Density-matrix bounds for ClSiC as C–Si–Cl bends, (5e, 5o)

The model geometry is Cs, with these bond lengths in Å: Si–C 1.73; Si–Cl 2.05. Angle: Cl–Si–C 132°. From there the angle C–Si–Cl is set to θ = 90°, 105°, 120°, 135°, 150°, 165° and 180°. At each point H is the Coulomb Hamiltonian of 5 electrons in the 5 natural orbitals of a ²A′ CASSCF/def2-SVP solution, with 16 inner orbitals (13 a′, 3 a″) kept full. This finite model is defined by its integrals in double precision, and its lower bounds say nothing about the continuum.

Orbitals at 135° (Cs labels; main atomic weights):
1 (a″): π(Si–C); C 2p 55%, Si 3p 42%
2 (a′): mixed; C 2p 30%, Si 3s 27%, Si 3p 22%
3 (a′): on C; C 2p 79%, C 2s 10%
4 (a′): mixed; C 2p 54%, Si 3p 21%
5 (a″): π*(Si–C); Si 3p 53%, C 2p 44%

E(θ) is H's lowest doublet eigenvalue, in millihartree (mEh) from −785.810 hartree. The correlation energy will mean its depth below Φ, the high-spin determinant of these orbitals with most weight in that state. How do the lower bounds hold up along this path, and what do they prove about its shape?

Energy bounds are rounded outwards (lower ones down, upper ones up). The gaps and percentages that follow come from the printed numbers.

⟨H⟩ is linear in the one- and two-electron density matrices (the moments), so its minimum under conditions that every state obeys is a lower bound, here certified in interval arithmetic. The minimizing moments are called the optimum. With annihilators a, occupations n = a†a and their total N, ⟨B†B⟩ ≥ 0 for any linear combination B of monomials aa (D), a†a† (Q) or a†a (G). For aaa (T1) or a†aa (T2), the three-electron terms cancel in ⟨B†B + BB†⟩ ≥ 0. With S_z = S = 1/2, the sum rules are ⟨X(N↑ − 3)⟩ = ⟨X(N↓ − 2)⟩ = ⟨XS₊⟩ = 0 for X = 1 or a†a.

Full CI gives the trial state Ψ (²A′), which is numerically exact, so the gaps below are the lower bounds' own slack.
θ | natural occupations | weight of Φ | correlation energy | E ≤
90° | 1.84 1.82 1.01 0.18 0.16 | 0.83 | 92.6 | −81.843
105° | 1.81 1.75 1.00 0.25 0.18 | 0.77 | 111 | −103.119
120° | 1.82 1.74 1.00 0.26 0.18 | 0.77 | 114 | −112.001
135° | 1.83 1.75 1.01 0.25 0.17 | 0.78 | 112 | −111.481
150° | 1.85 1.78 1.01 0.21 0.16 | 0.81 | 106 | −104.099
165° | 1.86 1.83 1.00 0.17 0.15 | 0.84 | 96.3 | −92.298
180° | 1.88 1.87 1.00 0.13 0.12 | 0.88 | 82.8 | −82.576

Lower bounds, with each gap as a share of the correlation energy:
θ | DQ | DQG | DQG+T1 | DQG+T1+T2
90° | −313 (250%) | −92.56 (12%) | −84.66 (3.0%) | −82.676 (0.90%)
105° | −343 (216%) | −113.44 (9.3%) | −106.28 (2.8%) | −103.954 (0.75%)
120° | −351 (210%) | −121.58 (8.4%) | −114.84 (2.5%) | −112.840 (0.74%)
135° | −346 (209%) | −120.50 (8.1%) | −114.02 (2.3%) | −112.350 (0.78%)
150° | −331 (214%) | −112.52 (7.9%) | −106.47 (2.2%) | −104.989 (0.84%)
165° | −307 (223%) | −99.71 (7.7%) | −94.41 (2.2%) | −93.159 (0.89%)
180° | −272.7 (230%) | −87.12 (5.5%) | −84.081 (1.8%) | −83.218 (0.78%)
mean seconds | 0.04 | 0.07 | 0.1 | 0.5

Next is the DQG optimum, uncertified. An eigenvalue is the least value of a condition's mean square over B with coefficients of norm 1 (– if above −10⁻⁵).
θ | DQG gap | largest difference from Ψ's occupations | T1 eigenvalue | T2 eigenvalue | gap closed by T1
90° | 10.717 | 0.062 | −0.036 | −0.044 | 74%
105° | 10.321 | 0.049 | −0.035 | −0.044 | 69%
120° | 9.579 | 0.039 | −0.031 | −0.042 | 70%
135° | 9.019 | 0.030 | −0.028 | −0.040 | 72%
150° | 8.421 | 0.027 | −0.026 | −0.038 | 72%
165° | 7.412 | 0.027 | −0.022 | −0.032 | 72%
180° | 4.544 | 0.013 | −0.014 | −0.020 | 67%

At 90°, where the DQG gap is largest in mEh, Ψ has the leading weights |22100⟩ 0.826, |11111⟩ 0.041, |20120⟩ 0.035 (digits are occupations of that point's natural orbitals, in order). The DQG optimum violates T1, for example on orbitals 1 [π(Si–C)] and 5 [π*(Si–C)]. For B = a₅↑a₁↓a₁↑ (braces are anticommutators), {B†, B} = n₁↑n₁↓n₅↑ + (1−n₁↑)(1−n₁↓)(1−n₅↑) = 1 − n₁↑ − n₁↓ − n₅↑ + n₁↑n₁↓ + n₁↑n₅↑ + n₁↓n₅↑ has the mean 0.012 in Ψ, but −0.021 in that optimum. Alone, this inequality gives E ≥ −92.13, closing 4.0% of the gap.

That optimum also violates T2, for example on orbitals 1 [π(Si–C)], 2 [mixed], 3 [on C], 4 [nonbonding] and 5 [π*(Si–C)]. Take B₁ = a†₅↓a₃↑a₂↑ and B₂ = a†₁↓a₄↑a₂↑.
rounded mean of | Ψ | DQG
{B₁†, B₁} = n₂↑n₃↑(1−n₅↓) + (1−n₂↑)(1−n₃↑)n₅↓ = n₅↓ + n₂↑n₃↑ − n₂↑n₅↓ − n₃↑n₅↓ | 0.853 | 0.846
{B₂†, B₂} = (1−n₁↓)n₂↑n₄↑ + n₁↓(1−n₂↑)(1−n₄↑) | 0.018 | −0.002
{B₁†, B₂} = [n₂↑ + (1−n₂↑)]a†₁↓a†₃↑a₅↓a₄↑ = a†₁↓a†₃↑a₅↓a₄↑ | 0.064 | 0.098
The last column's −0.002 for B₂ is already impossible, and the cross term makes it worse. For B = B₁ − 6B₂, ⟨B†B + BB†⟩ = 0.846 − 36×0.002 − 12×0.098 = −0.402, against 0.733 in Ψ. Alone, this 2×2 block gives E ≥ −92.40, closing 1.5% of the gap.

At 135°, Ψ has the leading weights |22100⟩ 0.784, |20120⟩ 0.068, |11111⟩ 0.046. The DQG optimum violates T1, for example on orbitals 1 [π(Si–C)] and 5 [π*(Si–C)]. For B = a₅↑a₁↓a₁↑, {B†, B} = n₁↑n₁↓n₅↑ + (1−n₁↑)(1−n₁↓)(1−n₅↑) = 1 − n₁↑ − n₁↓ − n₅↑ + n₁↑n₁↓ + n₁↑n₅↑ + n₁↓n₅↑ has the mean 0.006 in Ψ, but −0.012 in that optimum. Alone, this inequality gives E ≥ −120.23, closing 3.0% of the gap.

That optimum also violates T2, for example on orbitals 1 [π(Si–C)], 2, 4 [mixed] and 5 [π*(Si–C)]. Take B₁ = a†₂↑a₁↓a₁↑ and B₂ = a†₄↑a₅↑a₁↓.
rounded mean of | Ψ | DQG
{B₁†, B₁} = n₁↑n₁↓(1−n₂↑) + (1−n₁↑)(1−n₁↓)n₂↑ = n₂↑ + n₁↑n₁↓ − n₁↑n₂↑ − n₁↓n₂↑ | 0.117 | 0.104
{B₂†, B₂} = n₁↓(1−n₄↑)n₅↑ + (1−n₁↓)n₄↑(1−n₅↑) | 0.040 | 0.026
{B₁†, B₂} = −[n₁↓ + (1−n₁↓)]a†₁↑a†₄↑a₅↑a₂↑ = −a†₁↑a†₄↑a₅↑a₂↑ | 0.057 | 0.069
In the last column the cross term's size exceeds the Cauchy–Schwarz limit √(0.104×0.026) = 0.052. For B = B₁ − 2B₂, ⟨B†B + BB†⟩ = 0.104 + 4×0.026 − 4×0.069 = −0.068, against 0.049 in Ψ. Alone, this 2×2 block gives E ≥ −120.24, closing 2.9% of the gap.

At 180°, Ψ has the leading weights |22100⟩ 0.878, |11111⟩ 0.044, |20120⟩ 0.032. The DQG optimum violates T2, for example on orbitals 1 [mixed], 2 [π(Si–C)], 4 [π*(Si–C)] and 5 [σ*(Si–C, Si–Cl)]. Take B₁ = a†₁↑a₄↓a₁↓ and B₂ = a†₂↑a₅↓a₁↓.
rounded mean of | Ψ | DQG
{B₁†, B₁} = (1−n₁↑)n₁↓n₄↓ + n₁↑(1−n₁↓)(1−n₄↓) = n₁↑ − n₁↑n₁↓ − n₁↑n₄↓ + n₁↓n₄↓ | 0.029 | 0.026
{B₂†, B₂} = n₁↓(1−n₂↑)n₅↓ + (1−n₁↓)n₂↑(1−n₅↓) | 0.011 | −0.002
{B₁†, B₂} = −[n₁↓ + (1−n₁↓)]a†₂↑a†₄↓a₅↓a₁↑ = −a†₂↑a†₄↓a₅↓a₁↑ | 0.017 | 0.015
The last column's −0.002 for B₂ is already impossible, and the cross term makes it worse. For B = B₁ − 2B₂, ⟨B†B + BB†⟩ = 0.026 − 4×0.002 − 4×0.015 = −0.042, against 0.005 in Ψ. Alone, this 2×2 block, the better of two tried, gives E ≥ −86.98, closing 3.1% of the gap.

One point's lower bound and another's upper bound enclose E(180°) − E(120°), which the trial energies put at 29.425.
conditions | at least | at most | width over that
DQG | −87.12 − (−112.001) = 24.881 | −82.576 − (−121.58) = 39.004 | 48%
DQG+T1 | −84.081 − (−112.001) = 27.92 | −82.576 − (−114.84) = 32.264 | 15%
DQG+T1+T2 | −83.218 − (−112.001) = 28.783 | −82.576 − (−112.840) = 30.264 | 5.0%
Even the last rung cannot show that 120° is lower than 135°.